Ternary alloy on the hcp lattice: how to share the energy among clusters

The infinite hcp lattice consists of the integer points (x, y, z) with x − y ≡ 0 mod 3 for even z and x − y ≡ 1 mod 3 for odd z, with metric R² = x² + xy + y² + 2z². Each site holds an atom X, Y or Z. An X or Y has the energy −μ, and a pair of them has V, labelled by its symmetry class and species. Z has no energy.

class | R² | example | pairs per site
1 | 3 | (0,0,0) to (1,1,0), Δz = 0 | 3
1′ | 3 | (0,0,0) to (1,0,1), Δz = ±1 | 3

Bound the ground-state energy per site, E₀, for (V₁_XX, V₁_YY, V₁_XY, V₁′_XX, V₁′_YY, V₁′_XY, μ_X, μ_Y) = (5, 2, −1, −3, 2, 3, 3, 8), (6, 3, −4, 1, 5, 1, 6, 2) and (5, 3, −3, 5, 4, 2, 3, 23).

With θ and P the fractions of sites and of ordered pairs that hold those species, the energy per site is E = 3V₁_XX P₁_XX + 3V₁_YY P₁_YY + 6V₁_XY P₁_XY + 3V₁′_XX P₁′_XX + 3V₁′_YY P₁′_YY + 6V₁′_XY P₁′_XY − μ_X θ_X − μ_Y θ_Y. If a cluster's energy ε averages to E over its symmetry images, then E₀ ≥ min ε. Equal shares divide each coefficient by the number of such terms in the cluster. Optimized shares, from a linear program, move weight between terms that are congruent under the lattice's symmetries. Consistent marginals also allow differences of congruent products that are not in H, which average to zero too. Every bound is checked exactly on all states. The clusters need not be nested, and a site's letter also stands for its value.

sites | cluster | terms in θ_X, θ_Y, P₁_XX, P₁_YY, P₁_XY, P₁′_XX, P₁′_YY, P₁′_XY | states up to symmetry
5 | a (1,0,−1), b (2,−1,0), c (0,0,0), d (1,1,0), e (1,0,1) | 5, 5, 3, 3, 6, 6, 6, 12 | 60
6 | a (0,0,0), b (1,1,0), c (−1,2,0), d (1,0,1), e (−1,1,1), f (0,2,1) | 6, 6, 6, 6, 12, 6, 6, 12 | 92
7 | a (2,−1,0), b (0,0,0), c (1,1,0), d (1,0,1), e (2,−1,2), f (0,0,2), g (1,1,2) | 7, 7, 6, 6, 12, 6, 6, 12 | 276
8 | a (1,0,−1), b (1,−2,0), c (2,−1,0), d (0,0,0), e (3,0,0), f (1,1,0), g (−1,2,0), k (1,0,1) | 8, 8, 9, 9, 18, 6, 6, 12 | 990

For (5, 2, −1, −3, 2, 3, 3, 8), take species Y where x + y + 4z ≡ 0, 1 mod 8; species X for 2, 7; otherwise species Z (16-site cell). Its moments (θ_X, θ_Y, P₁_XX, P₁_YY, P₁_XY, P₁′_XX, P₁′_YY, P₁′_XY) are (1/4, 1/4, 0, 1/12, 1/8, 1/12, 0, 0), so E₀ ≤ −15/4. The table gives a lowest state of each cluster under equal shares, and its lower bounds. Gaps, in brackets, are relative to the ordering energy (a uniformly random configuration’s energy minus this one’s), −1/3 + 15/4 = 41/12. Consistent marginals gain nothing over optimized shares on these clusters. An entry “same” repeats the bound to its left.

sites | lowest state | equal | optimized
5 | XZZXX | −24/5 (31%) | −50/13 (2.8%)
6 | ZXYXYZ | −31/6 (41%) | same
7 | XYYZXYY | −38/7 (49%) | −50/13 (2.8%)
8 | XYXXYXYX | −87/8 (209%) | −50/13 (2.8%)

So −50/13 ≤ E₀ ≤ −15/4. On 5 sites equal shares pick XZZXX, which, averaged over the cluster's symmetries, gives ⟨bˣ⟩ = 1/3 but ⟨aˣ⟩ = 1 (aˣ is 1 if a holds X, and otherwise 0), although these are congruent.

For (6, 3, −4, 1, 5, 1, 6, 2), take species Y where x + y + 3z ≡ 0, 1 mod 6; species X for 2, 5; otherwise species Z (12-site cell). Its moments are (1/3, 1/3, 0, 1/9, 1/6, 1/9, 0, 1/9), so E₀ ≤ −14/3. Gaps, in brackets, are relative to the ordering energy, 1/3 + 14/3 = 5. Consistent marginals gain nothing over optimized shares on these clusters.

sites | lowest state | equal | optimized
5 | ZXYYZ | −7 (47%) | −14/3
6 | ZXYYXZ | −17/3 (20%) | same
7 | XYYZXYY | −55/7 (64%) | −14/3
8 | ZXYYXYXZ | −8 (67%) | −14/3

So E₀ = −14/3. On 5 sites equal shares pick ZXYYZ, which gives ⟨bʸ⟩ = 2/3 but ⟨aʸ⟩ = 0.

For (5, 3, −3, 5, 4, 2, 3, 23), take species X where 2x + 3z ≡ 0 mod 6; species Z for 1, 5; otherwise species Y (6-site cell). Its moments are (1/6, 1/2, 0, 1/6, 1/6, 0, 2/9, 1/18), so E₀ ≤ −61/6. Gaps, in brackets, are relative to the ordering energy, −11/3 + 61/6 = 13/2. Consistent marginals gain nothing over optimized shares on these clusters.

sites | lowest state | equal | optimized
5 | ZXYYZ | −64/5 (41%) | −61/6
6 | XYYYYX | −34/3 (18%) | same
7 | XYYZXYY | −17 (105%) | −61/6
8 | ZXYYYXYZ | −61/4 (78%) | −61/6

So E₀ = −61/6.

The linear programs for the two largest clusters took 0.1 s on 7 sites and 0.3 s on 8 sites.